Moment hierarchy for the spin-1/2 Heisenberg model on the bilayer kagome lattice, J = (1, 0.5)

Spins 1/2 sit on the infinite bilayer kagome lattice. Its 2D cell has six sites (A1 to A6), and A2(0,1) is A2 shifted by (0,1) cells. Each cell's 15 bonds form two symmetry classes:
class 1, J₁ = 1: A1–A2, A1–A2(0,1), A1–A3, A1–A3(−1,1), A2–A3, A2–A3(−1,0), A4–A5, A4–A5(−1,1), A4–A6, A4–A6(0,1), A5–A6, A5–A6(1,0) (in a layer, making separate nets)
class 2, J₂ = 0.5: A1–A4, A2–A6, A3–A5 (rungs, making dimers)
H = Σ J Sᵢ·Sⱼ counts each bond once, with ħ = 1. Bound the ground-state energy per site, e.

Bounds and proved ranges are rounded outwards (lower ends down, upper ends up), and a tiny safety margin can shift even round values. Gaps and percentages come from the printed numbers.

Let c₁, c₂ be the means of ⟨S·S⟩ over each class. Then e = 2c₁ + 0.25 c₂. Squares give a first bound. Their four-spin terms cancel by S×S = iS, and an unbonded pair is given its extreme S·S.
Let S be A1's spin, and L₁ the sum over A2, A2(0,1), A3, A3(−1,1) and L₂ the spin of A4. For U = −2.75 S − 0.5 L₁ − 0.25 L₂ + iS×(L₁ + 0.5 L₂) and V = 1.37 + S·(L₁ + 0.5 L₂),
  0 ≤ U†·U + V² = 7.548775 + 8.99 S·L₁ + 4.995 S·L₂ + L₁² + L₁·L₂ + 0.25 L₂².
On average S·L₁ = 4c₁, S·L₂ = c₂, L₁² ≤ 5 + 4c₁, L₁·L₂ ≤ 1 and L₂² = 0.75, so 39.96 c₁ + 4.995 c₂ ≥ −13.736275.
Multiplying by 0.05005 gives e ≥ −0.68751 + R, with the remainder R = 0.000002 c₁ + 0.0000003 c₂ (rounded away from zero). Since c₁ ≥ −3/4 and c₂ ≥ −3/4, R ≥ −0.00001. So e ≥ −0.6876.

Any state bounds e from above. These repeat a unit along the given cell vectors, perhaps with commuting or disjoint gates on top, so that interval arithmetic can evaluate them on the infinite lattice.
optimized unit | repeated by | e ≤
six unentangled spins | (1,0) (0,1) | −0.3125 + 10⁻⁶
six spins with 15 commuting gates exp(−iθSᶻSᶻ), one a bond, in local axes | (1,0) (0,1) | −0.4298
one 12-site cluster | (1,0) (1,−2) | −0.4259
one 12-site cluster joined by two 4-site gates | (1,0) (1,−2) | −0.4540

The matrix ⟨P†Q⟩ over any list of operators is positive semidefinite in every state. A ground state averaged over symmetries keeps its energy, so entries can be equated under translations and 24 point operations, and many vanish or coincide by spin symmetries and time reversal. Optimizing over the remaining entries, or moments, is a semidefinite program, whose dual certificate is verified in interval arithmetic. The list is centred on A1, with 1 included, and reach is the sum of an operator's sites' distances from the centre, in bonds. For example, with A1, A2, A4 as sites 0 to 2, the matrix's real part, summed over components, includes
P \ Q | S₀ | S₁ | S₂ | iS₀×S₁ | iS₀×S₂
S₀ | 3/4 | c₁ | c₂ | −c₁ | −c₂
S₁ | c₁ | 3/4 | ⟨S₁·S₂⟩ | c₁ | 0
S₂ | c₂ | ⟨S₁·S₂⟩ | 3/4 | 0 | c₂
iS₀×S₁ | −c₁ | c₁ | 0 | 3/8 − (1/2)c₁ | (1/2)⟨S₁·S₂⟩
iS₀×S₂ | −c₂ | 0 | c₂ | (1/2)⟨S₁·S₂⟩ | 3/8 − (1/2)c₂

rung | operators added (how many) | moments | e ≥ | relative gap to −0.4540 | uncertified c₁, c₂ | seconds
1 | Sᵢ to reach 1 (6) | 5 | −0.9376 | 107% | −0.38, −0.75 | <0.1
2 | Sᵢ to reach 4 (72) | 59 | −0.9376 | 107% | −0.38, −0.75 | <0.1
3 | Sᵢ·Sⱼ on bonds to reach 4 (29) | 102 | −0.6549 | 44% | −0.25, −0.62 | <0.1
4 | Sᵢ×Sⱼ on bonds to reach 6 (75) | 346 | −0.5696 | 25% | −0.25, −0.28 | 0.3
5 | rank-2 SᵢSⱼ on bonds to reach 4 (29) | 346 | −0.5696 | 25% | −0.25, −0.28 | 0.3
6 | products of spins two steps apart to reach 3 (96) | 922 | −0.5514 | 21% | −0.23, −0.34 | 0.9
7 | three-spin products to reach 3 (104) | 1356 | −0.5195 | 14% | −0.22, −0.34 | 2
8 | Sᵢ to reach 5 (112); Sᵢ·Sⱼ on bonds to reach 12 (355); Sᵢ×Sⱼ on bonds to reach 8 (147); rank-2 SᵢSⱼ on bonds to reach 10 (239); products of spins two steps apart to reach 5 (354); three-spin products to reach 4 (168) | 6548 | −0.5160 | 14% | −0.21, −0.35 | 170
Rank 2 is the symmetric traceless part of the tensor product, and pairs two steps apart get all three products. Three-spin products live on connected triples, as Sᵢ(Sⱼ·Sₖ) and Sᵢ·(Sⱼ×Sₖ). The levels of a two-arm star require c₁ + c₂ ≥ −1, but rungs 1 and 2 have −1.13 and −1.13. Rung 3 has −0.87.

Starting from rung 7's −0.5195, each group of operators is either dropped or extended by one shell, and the extensions' gains were used to choose rung 8:
operators | e ≥ if dropped | next reach (how many) | moments | e ≥ if extended
Sᵢ | −0.5233 | 5 (112) | 1683 | −0.5195
Sᵢ·Sⱼ on bonds | −0.5205 | 5 (61) | 1494 | −0.5192
Sᵢ×Sⱼ on bonds | −0.5261 | 7 (125) | 1712 | −0.5188
rank-2 SᵢSⱼ on bonds | −0.5195 | 5 (61) | 1494 | −0.5195
products of spins two steps apart | −0.5233 | 4 (234) | 2074 | −0.5187
three-spin products | −0.5514 | 4 (168) | 2294 | −0.5188
Dropping three-spin products costs most, 0.0319 or 49% of that rung's gap. Adding Sᵢ·Sⱼ on bonds gained 0.2827 at first, but only 0.001 of that is lost by dropping them now.

Rung 8 raises the −0.6876 worked out above to −0.5160, with a separate certificate that isn't printed. So −0.5160 ≤ e ≤ −0.4540, which is 0.1415 to 0.2035 below the unentangled state's −0.3125. Diagonalizing 18 sites with periods (1,1) (1,−2) gives an uncertified −0.5084. Minimizing and maximizing a mean under rung 7 and e ≤ −0.4540 bounds it too.
symmetry-averaged mean | rung 8, uncertified | best trial state | proved range
c₁ | −0.214 | −0.187 | −0.235 to −0.150
c₂ | −0.351 | −0.320 | −0.610 to 0.059
S·S on A1–A5 (2 steps) | 0.108 | not run | −0.058 to 0.141
S·S on A1–A2(1,0) (2 steps) | 0.048 | not run | −0.165 to 0.241
S·S on A1–A1(1,0) (3 steps) | −0.036 | not run | ≥ −0.427
S·S on A1–A5(−1,0) (3 steps) | −0.041 | not run | ≥ −0.335
S·S on A1–A4(1,0) (4 steps) | 0.031 | not run | not run

At other values of J₂, rung 7 and a state with commuting gates, its repeating unit and angles chosen afresh for each row, give these bounds, beside the rung's uncertified means:
J₂ | e ≥ | e ≤ | relative gap | c₁ | c₂ | S·S on A1–A5
−0.1 | −0.4718 | −0.3851 | 23% | −0.23 | 0.09 | −0.05
0.1 | −0.4722 | −0.3854 | 23% | −0.23 | −0.11 | 0.05
0.3 | −0.4900 | −0.4055 | 21% | −0.23 | −0.24 | 0.09
0.7 | −0.5578 | −0.4585 | 22% | −0.21 | −0.42 | 0.12
0.9 | −0.6024 | −0.4918 | 22% | −0.19 | −0.47 | 0.12
1.3 | −0.7052 | −0.5730 | 23% | −0.17 | −0.55 | 0.12